Inner projections for two particles on a sphere, with Rydberg-dressed repulsion

Two spin-½ fermions on the surface of a sphere in ℝ³ have H = −½(∇₁² + ∇₂²) + V, with V = 20/(1 + r⁶) along the chord r, for unit radius. E is the lowest level of symmetry ³Dᵉ, whose states are functions of r times x₁y₁ − x₂y₂.

Bounds are rounded outwards (lower ones down, upper ones up). Gaps come from the printed numbers.

Write the state as f(r) times the free state with orbital momenta 0 and 2. On f, H = 3 + K + V, and means ⟨…⟩ have the weight r³(4 − r²) on [0, 2]. Here Krᵏ = ¼k(k + 6) rᵏ − k(k + 2) rᵏ⁻², so Kr² = −8 + 4r² and Kr³ = −15r + (27/4)r³. Its levels are 0, 4, 10, … ⟨Krᵏ⟩ = 0 and ⟨r⟩ = 48/35 give ⟨r²⟩ = 2, ⟨r³⟩ = 64/21, ⟨r⁴⟩ = 24/5, ⟨r⁵⟩ = 256/33, ⟨r⁶⟩ = 64/5, ⟨r⁷⟩ = 3072/143, ⟨r⁸⟩ = 256/7, ⟨r⁹⟩ = 4096/65, ⟨r¹⁰⟩ = 768/7, ⟨r¹¹⟩ = 16384/85 and ⟨r¹²⟩ = 1024/3.

Schwarz's inequality gives V ≥ |g⟩⟨g|/⟨g²/V⟩ for any g. Choosing g = (K − ε)f makes this weaker repulsion solvable: it lifts as many of K's levels above ε as the quadratic form G = ⟨fg⟩ + ⟨g²/V⟩ has negative directions. Try f = 1, with Kf = 0 and 1/V = (1 + r⁶)/20:
⟨(1 + r⁶)f²⟩ = ⟨1 + r⁶⟩ = 1 + 64/5 = 69/5.
So G = (69/100)ε² − ε, negative from 0 to 1.449. Hence E − 3 ≥ 1.449.

At ε = 2.248, one level must be lifted:
f = 1 − 3.3r² + 0.11r³
g = 24.152 − 1.65r − 5.7816r² + 0.49522r³
⟨fg⟩ ≈ ⟨24.152 − 1.65r − 85.4832r² + 8.59694r³ + 18.89778r⁴ − 2.270202r⁵ + 0.0544742r⁶⟩ ≈ −49.0817
⟨g²/V⟩ ≈ ⟨29.165955 − 3.98508r − 13.827595r² + 2.1500193r³ + 1.5896336r⁴ − 0.2863164r⁵ + 29.178217r⁶ − 3.98508r⁷ − 13.827595r⁸ + 2.1500193r⁹ + 1.5896336r¹⁰ − 0.2863164r¹¹ + 0.012262142r¹²⟩ ≈ 49.0708.
G ≈ −0.0109 < 0, so E − 3 ≥ 2.248. Bazley's projection on 1, 2, 4, 8 and 16 of K's eigenfunctions gives 1.449, 2.247, 2.268, 2.280148 and 2.280220785.

Building f from the first n of 1, r², r³, …, with Rayleigh–Ritz in the same, encloses E − 3. Gaps are relative to V's shift of this level, about 2.28.
n | lower | upper | gap | time
2 | 2.247 | 2.299 | 2.3% | 9 ms
3 | 2.248 | 2.290 | 1.8% | 10 ms
4 | 2.2763 | 2.2807 | 0.19% | 20 ms
6 | 2.27963 | 2.28026 | 0.028% | 20 ms
8 | 2.280134 | 2.280225 | 0.0040% | 40 ms
12 | 2.2802189 | 2.2802209 | 8.8×10⁻⁵% | 90 ms
16 | 2.280220757 | 2.280220790 | 1.4×10⁻⁶% | 0.15 s
So, with Bazley's lower bound, 5.280220785 ≤ E ≤ 5.280220790.